Twelve pairs in 24 evenly spaced levels, with constant pairing

A grain has 24 twofold levels at ε₁, …, ε₂₄ = 0, 1, …, 23. With b_i† creating a pair in level i and n_i = b_i†b_i = 0 or 1, H = Σ 2ε_i n_i − Σ G_ij b_i†b_j, where G_ij = 0.3 for all i and j. Bound the lowest energy E of 24 electrons that are all paired (2,704,156 states).

Bounds are rounded outwards (lower ones down, upper ones up). Gaps come from the printed numbers.

The best single filling of twelve levels gives E ≤ 132 − 3.6 = 128.4. Second-order perturbation theory lowers that by 0.3²/2 + 0.3²/4 + 0.3²/4 + 0.3²/6 + … (144 terms) ≈ 0.727, to 127.673, which the bounds below show to be over E. ⟨H⟩ is linear in the positive matrix P_ij = ⟨b_i†b_j⟩ of trace 12, and a single pair's energies are ≥ −0.61, 1.56, 3.60, 5.63, …, so E ≥ 12·(−0.61) = −7.32. Yang's cap of 12·13/24 = 13/2 on P's eigenvalues gives E ≥ (13/2)·(−0.61) + (11/2)·1.56 ≥ 4.61.

Projected BCS gives E ≤ 127.113, a gain of 1.287 on the single filling, and gaps are shares of that. Minimizing ⟨H⟩ under more and more conditions that every state obeys (⪰ 0 marks a Gram matrix) gives lower bounds:
(1) P ⪰ 0, ⟨n_i⟩ ≤ 1 and Σ⟨n_i⟩ = 12 (300 moments, 0.1 s): E ≥ 76.494, gap 3933%. This optimum has |P(1,2)| = 1.00, above √((1 − ⟨n₁⟩)(1 − ⟨n₂⟩)) = √((1 − 1.00)(1 − 1.00)), which (2) forbids.
(2) Holes, ⟨b_i b_j†⟩ ⪰ 0 (300 moments, 0.1 s): E ≥ 126.796, gap 25%.
(3) Positive density matrices for all 276 sets of two levels (576 moments, 0.8 s): E ≥ 126.796, no gain to these digits.
(4) ⟨n_i n_j⟩ ⪰ 0 and Σ_j ⟨n_i n_j⟩ = 12⟨n_i⟩ (576 moments, 0.8 s): E ≥ 126.912, gap 16%. This optimum violates (5), with the eigenvalue −0.0035 at k = 12.
(5) The 48 matrices ⟨m b_i†b_j + (1 − m) b_j b_i†⟩ ⪰ 0, with m = n_k or 1 − n_k and i, j ≠ k (576 moments, 2 s): E ≥ 126.912, no gain to these digits.
At (5), dropping (2) gives 126.873, (3) gives 126.796 and (4) gives 126.845.

Some of the moments at some of these optima (uncertified), beside the trial states':
optimum | (1) | (2) | (4) | projected BCS
⟨n₁⟩ | 1.00 | 1.00 | 1.00 | 1.00
⟨n₉⟩ | 1.00 | 0.97 | 0.98 | 0.98
⟨n₁₀⟩ | 1.00 | 0.95 | 0.97 | 0.97
⟨n₁₁⟩ | 0.74 | 0.89 | 0.93 | 0.95
⟨n₁₂⟩ | 0.38 | 0.77 | 0.84 | 0.89
⟨n₁₃⟩ | 0.23 | 0.23 | 0.16 | 0.11
⟨n₁₄⟩ | 0.15 | 0.11 | 0.07 | 0.05
⟨n₁₅⟩ | 0.11 | 0.05 | 0.03 | 0.03
⟨n₁₆⟩ | 0.08 | 0.03 | 0.02 | 0.02
⟨n₂₄⟩ | 0.02 | 0.004 | 0.003 | 0.003
P(12,1) | 0.62 | 0.03 | 0.02 | 0.02
P(12,11) | 0.53 | 0.16 | 0.09 | 0.07
P(12,13) | 0.30 | 0.37 | 0.31 | 0.20
P(12,14) | 0.24 | 0.24 | 0.17 | 0.14
P(12,24) | 0.09 | 0.04 | 0.03 | 0.03
P's top eigenvalue | 12.00 | 1.72 | 1.47 | 1.37

So E is 126.912 to 127.113, with the lower bound from step (4), whose own certificate isn't printed. Other sectors are bounded by separate runs of step (5) and of the trial states. With levels 12 and 13 blocked by single electrons (energy 11 + 12) and eleven pairs in the rest, the total is 128.966 to 129.000. Breaking that pair changes the energy by 1.853 to 2.088, against 1 without interaction. With levels 11 and 13 blocked by single electrons (energy 10 + 12) and eleven pairs in the rest, the total is 129.909 to 129.959. Breaking that pair changes the energy by 2.796 to 3.047, against 2 without interaction.